Lowest energy at 4 flux quanta per cell in a rectangular lattice with plane group p2mg

A spinless charge in the infinite plane has H = (−i∇ − A)² + V, with

V = 0.05 C₁ − 0.05 C₂ − 0.05 C₃
C₁ = cos y
C₂ = sin x sin y
C₃ = cos 2y

The coordinates are the phases bᵢ·r of the cell's reciprocal basis, so ∇² = ∂x² + 0.5∂y², with energies in units of ħ²b₁²/2m. Reciprocal vectors G = (h, j) have integer entries, and |G|² = h² + 0.5j². Lengths are in units of 1/b₁. The field B = curl A is uniform, and B times the cell's area is 2π × 4. Bound the bottom E₀ of the spectrum.

Bounds are rounded outwards (lower ones down, upper ones up) unless marked ≈, and the factors exp(−X/2) and √(1 − exp(−X)) below are rounded up. Percentages come from the printed numbers.

The cell's area is 4π²/√0.5, so B ≈ 0.45015816, and without V the Landau levels are (2n + 1)B. Term by term V ≥ −(0.05×1 + 0.05×1 + 0.05×1) = −0.15, and subdividing the cell proves V ≥ v = −0.106. Hence E₀ ≥ B + v ≥ 0.3441. By the diamagnetic inequality, E₀ is also at least its value with no field, which plane waves put above −0.0038. To mix the two, let K = (−i∇ − A)² ≥ B and write H = 0.9K + (0.1K + V). The bracket is at least the bottom of −0.1∇² + V, which plane waves put above −0.0357. So E₀ ≥ 0.9B − 0.0357 ≥ 0.3694, better than either.

Let P project on the lowest Landau level. It turns a wave exp(iG·r) into exp(−X/2) times a unitary, with X = |G|²/2B. These are the waves of V and V²:

wave | G² | sum of coefficients' sizes ≤ | X | exp(−X/2) ≤
C₁ | 0.5 | 1 | 0.555 | 0.758
C₂ | 1.5 | 1 | 1.666 | 0.435
C₃ | 2 | 1 | 2.22 | 0.330
C₄ = sin x sin 2y | 3 | 1 | 3.3322 | 0.189
C₅ = cos 2x | 4 | 1 | 4.44 | 0.109
C₆ = cos 3y | 4.5 | 1 | 5.00 | 0.083
C₇ = sin x sin 3y | 5.5 | 1 | 6.11 | 0.048
C₈ = cos 2x cos 2y | 6 | 1 | 6.66 | 0.036
C₉ = cos 4y | 8 | 1 | 8.89 | 0.012

So ‖PVP‖ ≤ 0.05×0.758 + 0.05×0.435 + 0.05×0.33 = 0.07615. Each wave leaks out of the level with amplitude √(1 − exp(−X)), so the squared coupling to higher levels is at most (0.05×0.653 + 0.05×0.901 + 0.05×0.945)² ≤ 0.01562. It's also at most ‖PV²P‖, and
V² = 0.003125 − 0.0025 C₁ − 0.0025 C₂ + 0.000625 C₃ − 0.0025 C₄ − 0.000625 C₅ − 0.0025 C₆ + 0.0025 C₇ + 0.000625 C₈ + 0.00125 C₉
makes that at most 0.003125 + 0.0025×0.758 + 0.0025×0.435 + 0.000625×0.33 + 0.0025×0.189 + 0.000625×0.109 + 0.0025×0.083 + 0.0025×0.048 + 0.000625×0.036 + 0.00125×0.012 ≤ 0.00722. The two blocks of H are at least B − 0.07615 ≥ 0.37400 and 3B + v ≥ 1.24447. The 2×2 matrix with that diagonal and squared coupling 0.00722 gives E₀ ≥ 0.3657, which is no improvement. From above, the level's Gaussian state damps each wave by exp(−X). Centred at (0, 1)π, where C₁ ≈ −1.00, C₂ ≈ 0 and C₃ ≈ 1.00, it gives E₀ ≤ 0.4161.

The unitaries for (1, 0) and (0, 1) commute up to exp(±2πi × 1/4), so they reduce to 4×4 clock and shift matrices, times phases exp(iθ₁) and exp(iθ₂). Now let P keep N levels. At each θ, Ritz's method gives an upper bound. Any E < (2N + 1)B + v is a lower one if no eigenvalue falls below it on subtracting [PV²P − (PVP)²]/[(2N + 1)B + v − E] (Schur). The best state's energy is stationary in θ, so a grid of half-spacing δ misses it by at most ½Σ|V(G)|(|h| + |j|)²δ² ≈ 0.225δ², an allowance that the lower bounds include.

N | (2N + 1)B + v | E₀ ≥ | E₀ ≤ | width/(B − E₀) | allowance for θ | time
1 | 1.24 | 0.3915 | 0.3942 | 4.7% | 4.8×10⁻⁵ | 0.5 s
2 | 2.14 | 0.3928 | 0.3941 | 2.3% | 5.3×10⁻⁶ | 1.0 s
4 | 3.95 | 0.39309 | 0.39327 | 0.32% | 5.3×10⁻⁶ | 1.3 s
8 | 7.55 | 0.3931081 | 0.3931144 | 0.011% | 5.3×10⁻⁶ | 2.1 s

So 0.3931081 ≤ E₀ ≤ 0.3931144, and the lattice lowers the energy by between 0.0570437 and 0.0570501. The lowest level's upper bound alone finds 98% of the proved 0.0570437. At other fields:

flux quanta | B | E₀ | B − E₀
0 | 0 | [−0.0038, −0.0037] | [0.0037, 0.0038]
2 | 0.22508 | [0.1869, 0.1871] | [0.0379, 0.0382]
4 | 0.45015816 | [0.3931081, 0.3931144] | [0.0570437, 0.0570501]
8 | 0.90032 | [0.8257, 0.8259] | [0.0744, 0.0747]